Delsarte–Yudin bounds for 51 pure states on ℂP⁴ with the long-range repulsion −r

N = 51 pure states of a system with 5 levels act as classical particles. Unit vectors x and y have the distance r = √(1 − |⟨x,y⟩|²). The energy E sums −r over all 1275 pairs, and E₀ is its minimum.

Bounds are rounded outwards (lower ones down, upper ones up). Gaps come from the printed bounds.

With t = |⟨x,y⟩|², a pair has f(t) = −(1 − t)^(1/2). The zonal polynomials of ℂP⁴ are P₁ = (5t − 1)/4, P₂ = (21t² − 12t + 1)/10, P₃ = (84t³ − 84t² + 21t − 1)/20, P₄ = (330t⁴ − 480t³ + 216t² − 32t + 1)/35, … By the addition theorem, each structure factor S_k = 1 + (2/51) Σ_pairs P_k(t) is a sum of squares. For h = Σ c_k P_k,
E = 1300.5 c₀ − 25.5 h(1) + Σ_pairs (f − h) + 25.5 Σ_(k≥1) c_k S_k,
so E₀ ≥ 1300.5 c₀ − 25.5 h(1) if h ≤ f and c₁, c₂, … ≥ 0.

Where should h touch f? The uniform moments are ⟨t^j⟩ = 1/5, 1/15, 1/35, … If S₁ to S_m vanished, a particle's 50 partners would have Σ t^j = 51⟨t^j⟩ − 1 = 46/5, 12/5, 16/35, … up to j = m. Rule m, the Gauss or Radau quadrature for these sums, puts w partners at each root t of a polynomial. As f's derivatives are nonnegative, its Hermite interpolant there is an h ≤ f. Each has c_k ≥ 0, and proves E₀ ≥ 25.5 Σ w f. The last column is the rule's own 1 + Σ w P_(m+1)(t), which no real configuration can make negative. All entries are calculated from the unrounded t and w.
m | polynomial | t (w) | f(t) | lower bound | S_(m+1)
1 | 125t − 23 | 0.184 (50) | −0.9033 | −1151.75 | −1.5
2 | t(23t − 6) | 0 (14.73), 6/23 (35.27) | −1.000, −0.8597 | −1148.853 | 0.71
At m = 3, 91t² − 2t − 4 has a root outside (0, 1). Rule 2 has S₄ = 1.8, S₅ = 0.42, S₆ = 1.2, S₇ = 0.98, S₈ = 1.0, and nothing negative up to k = 14, so by duality those degrees add nothing.

For an explicit h of degree 2, round the nodes to 0, 0.25, 0.25 (doubled where h is tangent). Calculated unrounded and shown to 6 decimals, f's divided differences are
order 0: −1, −0.866025, −0.866025
order 1: 0.535898, 0.57735
order 2: 0.165808
h = −1 + 0.535898t + 0.165808t(t − 0.25)
= −1 + 0.494447t + 0.165808t²
= −0.890057 + 0.471355 P₁ + 0.078956 P₂.
Here f − h = t(t − 0.25)² f⁽³⁾(ξ)/6 ≥ 0, h(1) = −0.339746 and E₀ ≥ −1148.86.

The best of 1000 numerical descents has, numerically, 33 kinds of site, with t from 0 to 0.406. Its verified energy gives −1148.853 ≤ E₀ ≤ −1148.743. Random positions average −1133.33, so the correlation energy (the amount that the upper bound saves) is 15.41. Relative to the correlation energy, the gap is 20% at degree 1 and 0.71% at 2.

Of the remaining gap of 0.110, Σ (f − h) supplies 88.2% (all shares are uncertified, and from unrounded values). Here the trial's pairs are assigned to the relaxed optimum's nearest shell in t:
r | partners, relaxed | partners, trial | share of gap
0.860 | 35.3 | 33.96 | 56.2%
1.000 | 14.7 | 16.04 | 32.0%
The S_k supply 11.8%. Forbidding P_k at degree 2 adds the last column to the relative gap. A 0 means zero within the solvers' tolerance.
k | c_k | relaxed S_k | trial S_k | share of gap | loss
1 | 0.472 | 0 | 6.1×10⁻⁶ | 0.1% | 819%
2 | 0.0801 | 0 | 0.0063 | 11.7% | 19%

No slack term can exceed the gap, so a ground state has every r ≥ 0.29 (by interval bounds on the last f − h; the trial's least is 0.771) and S₁ ≤ 0.110/(25.5c₁) ≤ 0.0092.